Ternary alloy on the strained honeycomb lattice: how to share the energy among clusters

The infinite strained honeycomb lattice has sites (0,0), (0,2), repeated with periods (1,3) and (−1,3), with metric R² = 4x² + y². Each site holds an atom X, Y or Z. An X or Y has the energy −μ, and a pair of them has V, labelled by its symmetry class and species. Z has no energy.

class | R² | example | pairs per site
1 | 4 | (0,0) to (0,2) | 1/2
2 | 5 | (1,−1) to (0,0) | 1

Bound the ground-state energy per site, E₀, for (V₁_XX, V₁_YY, V₁_XY, V₂_XX, V₂_YY, V₂_XY, μ_X, μ_Y) = (5, −1, 5, 4, 4, 2, 4, 4), (5, 5, 2, 1, −3, 3, 3, 1) and (−8, 6, 1, 8, −2, 6, 5, 3).

With θ and P the fractions of sites and of ordered pairs that hold those species, the energy per site is E = (1/2)V₁_XX P₁_XX + (1/2)V₁_YY P₁_YY + V₁_XY P₁_XY + V₂_XX P₂_XX + V₂_YY P₂_YY + 2V₂_XY P₂_XY − μ_X θ_X − μ_Y θ_Y. If a cluster's energy ε averages to E over its symmetry images, then E₀ ≥ min ε. Equal shares divide each coefficient by the number of such terms in the cluster. Optimized shares, from a linear program, move weight between terms that are congruent under the lattice's symmetries. Consistent marginals also allow differences of congruent products that are not in H, which average to zero too. Every bound is checked exactly on all states. The clusters need not be nested, and a site's letter also stands for its value.

sites | cluster | terms in θ_X, θ_Y, P₁_XX, P₁_YY, P₁_XY, P₂_XX, P₂_YY, P₂_XY | states up to symmetry
4 | a (1,−1), b (0,0), c (0,2), d (1,3) | 4, 4, 1, 1, 2, 2, 2, 4 | 45
6 | a (1,−1), b (0,0), c (2,0), d (0,2), e (2,2), f (1,3) | 6, 6, 2, 2, 4, 4, 4, 8 | 216

For (5, −1, 5, 4, 4, 2, 4, 4), take species Y where x ≡ 0 mod 2; otherwise species Z (4-site cell). Its moments (θ_X, θ_Y, P₁_XX, P₁_YY, P₁_XY, P₂_XX, P₂_YY, P₂_XY) are (0, 1/2, 0, 1/2, 0, 0, 0, 0), so E₀ ≤ −9/4. The table gives a lowest state of each cluster under equal shares, and its lower bounds. Gaps, in brackets, are relative to the ordering energy (a uniformly random configuration’s energy minus this one’s), −5/9 + 9/4 = 61/36. Consistent marginals gain nothing over optimized shares on these clusters.

sites | lowest state | equal | optimized
4 | ZYYZ | −5/2 (15%) | −9/4
6 | ZYYYYZ | −19/6 (54%) | −9/4

So E₀ = −9/4. On 4 sites equal shares pick ZYYZ, which, averaged over the cluster's symmetries, gives ⟨bʸ⟩ = 1 but ⟨aʸ⟩ = 0 (aˣ is 1 if a holds X, and otherwise 0), although these are congruent.

For (5, 5, 2, 1, −3, 3, 3, 1), take species X where y ≡ 2 mod 6; species Z for 3; otherwise species Y (4-site cell). Its moments are (1/4, 1/2, 0, 0, 1/4, 0, 1/2, 0), so E₀ ≤ −9/4. Gaps, in brackets, are relative to the ordering energy, −1/9 + 9/4 = 77/36. Consistent marginals gain nothing over optimized shares on these clusters.

sites | lowest state | equal | optimized
4 | XZYY | −11/4 (23%) | −9/4
6 | XZZYYY | −5/2 (12%) | −9/4

So E₀ = −9/4. On 4 sites equal shares pick XZYY, which gives ⟨bˣ⟩ = 0 but ⟨aˣ⟩ = 1/2.

For (−8, 6, 1, 8, −2, 6, 5, 3), take species Y where y ≡ 0, 8 mod 9; species X for 3, 5; otherwise species Z (6-site cell). Its moments are (1/3, 1/3, 1/3, 0, 0, 0, 1/3, 0), so E₀ ≤ −14/3. Gaps, in brackets, are relative to the ordering energy, −2/3 + 14/3 = 4. Consistent marginals gain nothing over optimized shares on these clusters.

sites | lowest state | equal | optimized
4 | ZXXZ | −13/2 (46%) | −14/3
6 | ZXXXXZ | −22/3 (67%) | −14/3

So E₀ = −14/3.

The linear programs took 0.06 s on 4 sites and 0.09 s on 6 sites.